Frustrating spins 2 on a singly bridged pair of triangles

All 6 sites have spin s = 2. H = Σ J Sᵢ·Sⱼ over 7 bonds:
J = 3 on 1–2, 1–3, 4–5, 4–6
J = 2 on 3–4
J = x on 2–3, 5–6
As x rises from 0, bound the first point x* at which the ground state's total spin changes.

Bounds are rounded outwards (lower ones down, upper ones up), and the intercepts and slopes of the states' lines are rounded up. Percentages come from the printed bounds.

Write H = A + xB. For x ≤ 0, Lieb–Mattis applies to the sublattices {1,4} and {2,3,5,6}, of spins 2×2 = 4 and 4×2 = 8, so S = 4. Let E be the lowest energy with S = 4, and F that of the other 12 sectors. Certified diagonalization (<0.1 s) gives, at x = 0:
S | multiplets | energy ≥ | slope ⟨B⟩ ≤
0 | 65 | −54.468 | 7.769
1 | 180 | −57.700 | 6.996
2 | 260 | −60.948 | 6.877
3 | 295 | −63.938 | 7.270
4 | 285 | −66.692 | 7.919
5 | 240 | −58.317 | 7.906
6 | 180 | −47.706 | 7.889
7 | 120 | −35.208 | 7.853
The 5 sectors left out have energy ≥ −20.862.

Split B into solvable pieces:
  S₂·S₃ ≥ −2×(2 + 1) = −6
  S₅·S₆ ≥ −2×(2 + 1) = −6
So B ≥ −6 − 6 = −12. By Weyl, F ≥ −63.938 − 12x while E's state at x = 0 gives E ≤ −66.691 + 7.919x, so x* ≥ 2.753/19.919 ≥ 0.138.

E and F are concave, so they lie above their chords and below their states' lines ⟨A⟩ + x⟨B⟩. The spin holds while one of E's lines is under F's chords, and has changed once one of F's lines is under E's chords. A coarse scan first finds the spin changed at x = 2, so start there.
x = 2: E ≥ −50.963 with line −66.505 + 7.772x, and F ≥ −54.313 (S = 2) with line −54.706 + 0.198x.
  −66.691 + 7.919x minus F's chord is −2.753 at 0 and 3.46 at 2, so x* ≥ 2×2.753/6.213 ≥ 0.88.
  −54.706 + 0.198x minus E's chord is 11.986 at 0 and −3.347 at 2, so x* ≤ 2×11.986/15.333 ≤ 1.57.
x = 1.2: E ≥ −57.22 with line −66.65 + 7.86x, and F ≥ −56.173 (S = 3) with line −62.663 + 5.409x.
  [0, 1.2] is safe: at worst, at 1.2, −57.218 < −56.173.
  −66.65 + 7.86x minus F's chord is −1.045 at 1.2 and 3.383 at 2, so x* ≥ 1.2 + 0.8×1.045/4.428 ≥ 1.38.
x = 1.6: E ≥ −54.083 with line −66.6 + 7.824x, and F ≥ −54.47 (S = 2) with line −55.452 + 0.615x.
  −66.6 + 7.824x minus F's chord is −1.0382 at 1.2 and 0.3884 at 1.6, so x* ≥ 1.2 + 0.4×1.0382/1.4266 ≥ 1.491.
  −55.452 + 0.615x minus E's chord is 2.506 at 1.2 and −0.385 at 1.6, so x* ≤ 1.2 + 0.4×2.506/2.891 ≤ 1.547.
x = 1.52: E ≥ −54.709 with line −66.613 + 7.832x, and F ≥ −54.72 (S = 3) with line −60.435 + 3.761x.
  −66.613 + 7.832x minus F's chord is −1.0416 at 1.2 and 0.01164 at 1.52, so x* ≥ 1.2 + 0.32×1.0416/1.05324 ≥ 1.5164.
  −60.435 + 3.761x minus E's chord is 1.2982 at 1.2 and −0.00928 at 1.52, so x* ≤ 1.2 + 0.32×1.2982/1.30748 ≤ 1.5178.

So 1.5164 ≤ x* ≤ 1.5178. The width is 0.092% of the lower end, and Weyl's bound reached 9.1% of that end. To first order in x, S = 3 would cross at (−63.938 + 66.692)/(7.919 − 7.27) ≈ 4.24. Classical spins start to cant near 1.50. Further diagonalization finds a ground state with S = 3 at x = 1.53; S = 2 at x = 2; S = 0 at x = 3; S = 1 at x = 4 and 6; S = 2 at x = 10 and 20.